The three lowest ³Pᵉ levels of O⁶⁺, with all forces screened at κ = 0.05

Two electrons move in continuous space around a fixed nucleus of charge 8. In atomic units,
H = p₁²/2 + p₂²/2 − 8exp(−0.05r₁)/r₁ − 8exp(−0.05r₂)/r₂ + exp(−0.05r₁₂)/r₁₂.
The ³Pᵉ sector has L = 1, even parity and antisymmetry in the positions of 1 and 2. It has no s orbitals, so its continuum starts at E∞, the screened 2p energy of O⁷⁺. Enclose its lowest levels E₁ ≤ E₂ ≤ E₃, relative to the binding energies Bₖ = E∞ − Eₖ, taking the bound on E₄ from a homotopy.

Bounds and the final ranges are rounded outwards (lower ends down, upper ends up), but Ritz values along the path to the nearest. Gaps, shortfalls and margins come from the printed numbers, unless stated otherwise.

The start. Dropping exp(−0.05r₁₂)/r₁₂ leaves H(0), two electrons in −8exp(−0.05r)/r. Counting nodes in interval arithmetic gives −7.606174111 ≤ E∞ ≤ −7.606174110. Every other orbital with l ≥ 1 lies above −3.2, and twice that exceeds E∞, so below E∞ one electron stays in 2p. Screening raises a level by between 0 and 0.4:
orbital | Coulomb | screened ≥ | Coulomb + 0.4
2p | −8.0000 | −7.6062 | −7.6000
3p | −3.5556 | −3.1709 | −3.1556
4p | −2.0000 | −1.6274 | −1.6000
5p | −1.2800 | −0.9223 | −0.8800
6p | −0.8889 | −0.5484 | −0.4889
7p | −0.6531 | −0.3318 | −0.2531
8p | −0.5000 | −0.1994 | −0.1000
Adding E∞, the lowest ³Pᵉ levels of H(0) are at least −15.213 (2p²), −10.778 (2p3p), −9.234 (2p4p), −8.529 (2p5p), −8.155 (2p6p), −7.938 (2p7p) and −7.806 (2p8p).

The homotopy. H(t) = H(0) + t exp(−0.05r₁₂)/r₁₂ increases with t, so a lower bound on a level holds for all later t. Each step picks a t at which level j is still under the known bound ρ on level j + 1, and bounds level j by Temple's inequality, Eⱼ ≥ ⟨H⟩ − σ²/(ρ − ⟨H⟩), for a function of 99 terms with variance σ². It starts from H(0)'s level 5, and rounds each bound down:
t | known | ⟨H(t)⟩ | σ² | new
1 | E₅ ≥ −8.155 | −8.2991 | 1.48e-5 | E₄ ≥ −8.3
So the index falls from 5 to 4, and that level's Ritz value at t = 1 is −8.299.

The lowest Ritz values along the path, in the homotopy's space of 99 terms:
t | E₁ | E₂ | E₃ | E₄
0 | −15.212 | −10.777 | −9.234 | −8.528
0.25 | −14.899 | −10.599 | −9.135 | −8.468
0.5 | −14.591 | −10.425 | −9.040 | −8.410
0.75 | −14.287 | −10.256 | −8.947 | −8.354
1 | −13.988 | −10.092 | −8.857 | −8.299

Temple and Lehmann. Take the bound on E₄ as ρ = −8.3. No level lies between E₃ and ρ, so (H − E₃)(H + 8.3) ≥ 0. Any ψ with ⟨H⟩ < −8.3 and variance σ² then gives E₃ ≥ ⟨H⟩ − σ²/(−8.3 − ⟨H⟩). Temple's bound uses the third Rayleigh–Ritz function, and Lehmann's the function that maximizes the right-hand side, among
ψ = AP(Ω) exp(−4r₁ − 2.3r₂) + AP(Ω − 2) exp(−6r₁ − 6r₂) − (1 ↔ 2),
where wⱼ = xⱼ + iyⱼ, A = w₁z₂ − z₁w₂, and each P(n) is any polynomial of degree n in r₁, r₂, r₁₂ (absent for n < 0). The table gives the Ritz upper bound, that function's variance, the two lower bounds, and the gap from Lehmann to Ritz.
Ω | terms | Ritz | σ² | Temple | Lehmann | gap/B₃ | seconds
1 | 4 | −4.8 | 26.3 | – | – | – | 0.03
2 | 11 | −8.629 | 1.69 | −13.8 | −10.1 | 1.2 | 0.06
3 | 23 | −8.839 | 0.167 | −9.15 | −8.880 | 0.033 | 0.1
4 | 42 | −8.8557 | 0.0167 | −8.886 | −8.8577 | 0.0016 | 0.2
5 | 69 | −8.8566808 | 8.46e-4 | −8.8583 | −8.856770 | 7.1e-5 | 0.5
6 | 106 | −8.8567173 | 3.85e-5 | −8.856787 | −8.8567231 | 4.6e-6 | 1
7 | 154 | −8.85671856 | 1.37e-6 | −8.8567211 | −8.85671913 | 4.6e-7 | 3
Up to Ω = 1 the Ritz value exceeds −8.3, so no lower bound is given. At Ω = 3, by the unrounded values, Lehmann gives up about 0.015 in ⟨H⟩ to cut σ² from 0.167 to 0.0287. Interval arithmetic certifies −8.85671913 ≤ E₃ ≤ −8.85671856, and the upper bound gives the scale B₃ ≈ 1.251.

A certificate of 10 terms:
ψ = (1 − 1.81r₂ + 0.876r₂² − 0.0183r₂r₁₂ − 0.437r₂³ + 0.169r₂⁴) A exp(−4r₁ − 2.3r₂) + (−0.139 − 1.12r₂ − 0.261r₁r₂ + 1.32r₂r₁₂) A exp(−6r₁ − 6r₂) − (1 ↔ 2)
has ⟨H⟩ ≈ −8.8512 and σ² ≈ 0.0116. Subtracting 0.0116/0.5512 gives E₃ ≥ −8.873, which is 0.013 B₃ short of the upper bound. Refitting without each term in turn, with unrounded coefficients, multiplies the shortfall by 4.5, 3.0, 1.5, 1.3, 1.6, 4.6, 1.1, 1.2, 1.0, 2.9.

Where the slack in E₃ is. By quadrature, each range of the larger distance holds these shares of the Ritz function's probability and variance:
max(r₁, r₂) | probability at Ω = 6 | σ² at Ω = 3 | σ² at Ω = 6
below 0.2 | < 0.1% | 23.2% | 39.6%
0.2 to 0.9 | 4.7% | 43.9% | 27.7%
0.9 to 3 | 30.5% | 25.0% | 19.9%
3 to 8 | 64.8% | 7.9% | 12.2%
above 8 | < 0.1% | < 0.1% | 0.6%

Level 2. The lower bound on E₃, rounded down, now serves as ρ = −8.86, with
ψ = AP(Ω) exp(−4r₁ − 3r₂) + AP(Ω − 2) exp(−6r₁ − 6r₂) − (1 ↔ 2).
Ω | terms | Ritz | σ² | Temple | Lehmann | gap/B₂ | seconds
1 | 4 | −9.8 | 1.28 | −11.2 | −11.1 | 0.52 | 0.04
2 | 11 | −10.0838 | 0.116 | −10.179 | −10.104 | 0.0081 | 0.1
3 | 23 | −10.0917 | 0.00629 | −10.0969 | −10.0928 | 4.4e-4 | 0.2
4 | 42 | −10.092045 | 2.37e-4 | −10.09224 | −10.092143 | 3.9e-5 | 0.3
5 | 69 | −10.0920507 | 2.21e-5 | −10.092069 | −10.092063 | 4.9e-6 | 0.8
6 | 106 | −10.09205099 | 2.33e-6 | −10.0920529 | −10.0920525 | 6.1e-7 | 1
At Ω = 2, by the unrounded values, Lehmann gives up about 0.010 in ⟨H⟩ to cut σ² from 0.116 to 0.0361. So −10.0920525 ≤ E₂ ≤ −10.09205099, and the upper bound gives the scale B₂ ≈ 2.486.

A certificate of 9 terms:
ψ = (1 − 0.175r₁ + 0.311r₁₂ − 1.35r₂² − 0.377r₂r₁₂ − 0.106r₂⁴) A exp(−4r₁ − 3r₂) + (0.457 + 2.13r₂ − 0.209r₁₂²) A exp(−6r₁ − 6r₂) − (1 ↔ 2)
has ⟨H⟩ ≈ −10.09054 and σ² ≈ 0.008318. Subtracting 0.008318/1.23054 gives E₂ ≥ −10.0973, which is 0.0021 B₂ short of the upper bound. Refitted without each term in turn, the shortfall grows by factors of 28, 2.8, 5.1, 22, 5.1, 2.7, 7.1, 2.6, 1.1.

What mattered for E₂. With the space at Ω = 5 restricted in one way at a time, the unrounded bounds lie this far from the unrounded Ritz value at Ω = 6, in units of B₂:
restriction | terms | Ritz above | Lehmann below
full space | 69 | 9.1e-8 | 4.7e-6
without exp(−6r₁ − 6r₂) | 56 | 6.9e-7 | 2.5e-5
no r₁₂ in P | 27 | 0.0012 | 0.010
even powers of r₁₂ in P | 42 | 8.8e-5 | 0.0043
P linear in r₁₂ | 46 | 1.3e-5 | 4.4e-4
P quadratic in r₁₂ | 58 | 4.4e-7 | 2.5e-5

Level 1. The lower bound on E₂, rounded down, now serves as ρ = −10.1, with
ψ = AP(Ω) exp(−4r₁ − 4r₂) + AP(Ω − 2) exp(−8.8r₁ − 8.8r₂) − (1 ↔ 2).
Ω | terms | Ritz | σ² | Temple | Lehmann | gap/B₁ | seconds
0 | 1 | −13.948 | 0.413 | −14.06 | −14.06 | 0.018 | 0.02
1 | 3 | −13.9861 | 0.0492 | −13.999 | −13.9941 | 0.0013 | 0.04
2 | 8 | −13.988369 | 0.00357 | −13.98929 | −13.98914 | 1.2e-4 | 0.1
3 | 16 | −13.988426 | 7.12e-4 | −13.98861 | −13.98857 | 2.3e-5 | 0.2
5 | 47 | −13.9884373 | 2.40e-5 | −13.9884435 | −13.9884413 | 6.3e-7 | 0.5
So −13.9884413 ≤ E₁ ≤ −13.9884373, and the upper bound gives the scale B₁ ≈ 6.382.

A certificate of 8 terms:
ψ = (1 + 0.184r₁₂ + 0.256r₂² − 0.131r₁r₂ + 0.228r₂r₁₂ − 0.116r₁₂² − 0.129r₂²r₁₂ + 0.0283r₁₂³) A exp(−4r₁ − 4r₂) − (1 ↔ 2)
has ⟨H⟩ ≈ −13.987954 and σ² ≈ 0.00309. Subtracting 0.00309/3.887954 gives E₁ ≥ −13.98875, which is 4.9e-5 B₁ short of the upper bound. Refitted without each term in turn, the shortfall grows by factors of 1100, 18, 13, 6.1, 3.9, 5.4, 2.5, 2.4.

Uncertified moments of three trial functions for E₁, where a cusp is the mean logarithmic slope of ψ/A at contact:
function | Ritz, Ω = 2 | Lehmann, Ω = 2 | Ritz, Ω = 5
⟨r₁⟩ = ⟨r₂⟩ | 0.6558 | 0.6566 | 0.6558
⟨r₁₂⟩ | 0.9579 | 0.9587 | 0.9579
⟨1/r₁₂⟩ | 1.234 | 1.233 | 1.234
cusp in r₁ (Kato's value: −4) | −4.002 | −4.007 | −3.991
cusp in r₁₂ (Kato's value: 0.25) | 0.193 | 0.209 | 0.247

What the starting level buys:
start at t = 0 | steps in t | E₄ ≥ | margin over E₃'s upper bound, in B₃
E₄ ≥ −8.529 | none | −8.529 | 0.26
E₅ ≥ −8.155 | 1 | −8.3 | 0.45
E₆ ≥ −7.938 | 1, 1 | −8.3 | 0.45
E₇ ≥ −7.806 | 1, 1, 1 | −8.3 | 0.45

What follows. One unit of energy is about 27.211 eV, and the approximate values come from the lower ends. The last 2 columns show how far each lower bound falls short of the best upper one, divided by that level's scale.
k | Bₖ | ≈ Bₖ in eV | H(0) | Lehmann
1 | 6.3822631 to 6.3822672 | 174 | 0.19 | 6.3e-7
2 | 2.48587687 to 2.48587839 | 67.6 | 0.28 | 6.1e-7
3 | 1.25054444 to 1.25054502 | 34.0 | 0.30 | 4.6e-7
The fourth ³Pᵉ level is bound by at most 0.70.